Order of two Bloch levels at Γ in a body-centred tetragonal lattice with space group I4̄2m

A particle in the infinite continuum has H = −∇² + V, with

V = −0.6 C₁ + 0.6 C₂ + 0.6 C₃
C₁ = cos 2z
C₂ = cos x cos z + cos y cos z
C₃ = sin x sin y sin 2z

The coordinates are the phases bᵢ·r of the conventional cell's reciprocal basis, so ∇² = ∂x² + ∂y² + 0.25∂z², with energies in units of ħ²b₁²/2m. Reciprocal vectors G = (h, j, l) have integer entries with h + j + l even, and |G|² = h² + j² + 0.25l².

At Bloch vector k = (0, 0, 0), sector A is even under (x, y, z) → (x, −y, −z), and odd under (−y, −x, z). Sector B is even under (y, −x, −z), and odd under (−y, −x, z). Bound their lowest levels, E_A and E_B, and Δ = E_B − E_A.

Bounds and percentage ranges are rounded outwards (lower limits down, upper ones up). Percentages, and bounds on Δ for this V, come from the printed numbers.

Term by term V ≥ −(0.6×1 + 0.6×2 + 0.6×1) = −2.4, and subdividing the cell proves V ≥ v = −1.81.

Sector A has symmetrized waves of kinetic energy 1.25, 3.25, 4, …, of which nine are needed.

function | kinetic energy t | mean square
f₁ = cos x cos z − cos y cos z | 1.25 | 1/2
f₂ = cos x cos 3z − cos y cos 3z | 3.25 | 1/2
f₃ = cos 2x − cos 2y | 4 | 1
f₄ = cos 2x cos 2z − cos 2y cos 2z | 5 | 1/2
f₅ = sin 2x sin y sin z − sin x sin 2y sin z | 5.25 | 1/4
f₆ = sin 2x sin y sin 3z − sin x sin 2y sin 3z | 7.25 | 1/4
f₇ = cos x cos 5z − cos y cos 5z | 7.25 | 1/2
f₈ = cos 2x cos 4z − cos 2y cos 4z | 8 | 1/2
f₉ = sin 2x sin y sin 5z − sin x sin 2y sin 5z | 11.25 | 1/4

C₁f₁ = (1/2) f₁ + (1/2) f₂
C₂f₁ = (1/4) f₃ + (1/4) f₄
C₃f₁ = (1/4) f₅ + (1/4) f₆
Vf₁ = −0.3 f₁ − 0.3 f₂ + 0.15 f₃ + 0.15 f₄ + 0.15 f₅ + 0.15 f₆
C₁f₂ = (1/2) f₁ + (1/2) f₇
C₂f₂ = (1/4) f₄ + (1/4) f₈
C₃f₂ = −(1/4) f₅ + (1/4) f₉
Vf₂ = −0.3 f₁ + 0.15 f₄ − 0.15 f₅ − 0.3 f₇ + 0.15 f₈ + 0.15 f₉

So f₁ has energy θ = 1.25 − 0.3 = 0.95, and squared couplings (after normalization) w₂ = 0.3² = 0.09, w₃ = 0.15²×2 = 0.045, w₄ = 0.15² = 0.0225, w₅ = 0.15²/2 = 0.01125 and w₆ = 0.15²/2 = 0.01125. Orthogonal to f₁ and f₂, H ≥ t + v ≥ 4 − 1.81 = 2.19. So E = 0.859 is a lower bound if the Schur complement of H − E on f₁ and f₂ is nonnegative. Each other function lowers that by at most the product of its couplings over t + v − E, which leaves 1/2 × [[a, b], [b, c]], with
a = 0.091 − 0.045/1.331 − 0.0225/2.331 − 0.01125/2.581 − 0.01125/4.581 ≥ 0.0407
c = 2.391 − 0.0225/2.331 − 0.01125/2.581 − 0.09/4.581 − 0.0225/5.331 − 0.01125/8.581 ≥ 2.3518
|b| = |−0.3 − 0.0225/2.331 + 0.01125/2.581| ≤ 0.3053
As a > 0 and ac ≥ b², E_A ≥ 0.859. From above, f₁ + u f₂ has energy (0.95 − 0.6 u + 3.25 u²)/(1 + u²), and u = 0.13 gives E_A ≤ 0.912.

Sector B starts at t = 1.25, 3.25, 5, …, of which eight are needed.

function | t | mean square
g₁ = cos x sin z − cos y sin z | 1.25 | 1/2
g₂ = cos x sin 3z − cos y sin 3z | 3.25 | 1/2
g₃ = cos 2x sin 2z − cos 2y sin 2z | 5 | 1/2
g₄ = sin 2x sin y cos z − sin x sin 2y cos z | 5.25 | 1/4
g₅ = sin 2x sin y cos 3z − sin x sin 2y cos 3z | 7.25 | 1/4
g₆ = cos x sin 5z − cos y sin 5z | 7.25 | 1/2
g₇ = cos 2x sin 4z − cos 2y sin 4z | 8 | 1/2
g₈ = sin 2x sin y cos 5z − sin x sin 2y cos 5z | 11.25 | 1/4

C₁g₁ = −(1/2) g₁ + (1/2) g₂
C₂g₁ = (1/4) g₃
C₃g₁ = (1/4) g₄ − (1/4) g₅
Vg₁ = 0.3 g₁ − 0.3 g₂ + 0.15 g₃ + 0.15 g₄ − 0.15 g₅
C₁g₂ = (1/2) g₁ + (1/2) g₆
C₂g₂ = (1/4) g₃ + (1/4) g₇
C₃g₂ = (1/4) g₄ − (1/4) g₈
Vg₂ = −0.3 g₁ + 0.15 g₃ + 0.15 g₄ − 0.3 g₆ + 0.15 g₇ − 0.15 g₈

Here θ = 1.25 + 0.3 = 1.55, and w₂ = 0.3² = 0.09, w₃ = 0.15² = 0.0225, w₄ = 0.15²/2 = 0.01125 and w₅ = 0.15²/2 = 0.01125. Keeping g₁ and g₂, with E = 1.469 below 5 − 1.81:
a = 0.081 − 0.0225/1.721 − 0.01125/1.971 − 0.01125/3.971 ≥ 0.0593
c = 1.781 − 0.0225/1.721 − 0.01125/1.971 − 0.09/3.971 − 0.0225/4.721 − 0.01125/7.971 ≥ 1.7333
|b| = |−0.3 − 0.0225/1.721 − 0.01125/1.971| ≤ 0.3188
As a > 0 and ac ≥ b², E_B ≥ 1.469. From above, g₁ + u g₂ has energy (1.55 − 0.6 u + 3.25 u²)/(1 + u²), and u = 0.17 gives E_B ≤ 1.499.

So far 0.557 ≤ Δ ≤ 0.64, which already puts A lower. Now let P project on a sector's n functions of least kinetic energy, listed above or not. Ritz's upper bound ignores the rest. Schur's lower bound keeps the couplings to them, but lowers V to −1.81 among them. Aronszajn's lowers W = V + 1.81 ≥ 0 to WP(PWP)⁻¹PW, and also bounds the second level, which Temple's inequality needs.

sector | n | Ritz (upper) | Schur | Aronszajn | Temple | (upper − best lower)/splitting | time
A | 1 | 0.95 | 0.76 | 0.78 | 0.67 | 28% | 4 ms
A | 3 | 0.898 | 0.873 | 0.875 | 0.869 | 3.8% | 4 ms
A | 9 | 0.88351 | 0.88311 | 0.88312 | 0.88247 | 0.065% | 4 ms
A | 21 | 0.8832068 | 0.8831989 | 0.8831990 | 0.8831683 | 0.0013% | 5 ms
B | 1 | 1.55 | 1.18 | 1.20 | 1.01 | 58% | 4 ms
B | 3 | 1.491 | 1.478 | 1.478 | 1.472 | 2.2% | 4 ms
B | 8 | 1.48366 | 1.48313 | 1.48315 | 1.48210 | 0.085% | 4 ms
B | 20 | 1.4832743 | 1.4832663 | 1.4832664 | 1.4832251 | 0.0013% | 5 ms

Hence 0.6000596 ≤ Δ ≤ 0.6000753, and A is lower. Among all the levels at this k (uncertified), E_A is band 6 and E_B is band 10.

First-order perturbation theory gives Δ = 0.6. Second order gives 0.95 − 0.09/2 − 0.045/2.75 − 0.0225/3.75 − 0.01125/4 − 0.01125/6 ≈ 0.87795 for A, which is provably too low, by 0.87% to 0.88% of |Δ|. For B it gives 1.55 − 0.09/2 − 0.0225/3.75 − 0.01125/4 − 0.01125/6 ≈ 1.49431, which is provably too high, by about 1.8% of |Δ|.

By Hellmann–Feynman, ⟨C⟩ is a level's slope in that term's amplitude. The means in the converged states are uncertified, and the last column is proved.

term | mean in f₁ | in state A | in g₁ | in state B | Δ without the term
C₁ | 1/2 | 0.62 | −1/2 | −0.31 | [0.0164, 0.0165]
C₂ | 0 | −0.08 | 0 | −0.03 | [0.584, 0.585]
C₃ | 0 | −0.01 | 0 | −0.02 | [0.602, 0.603]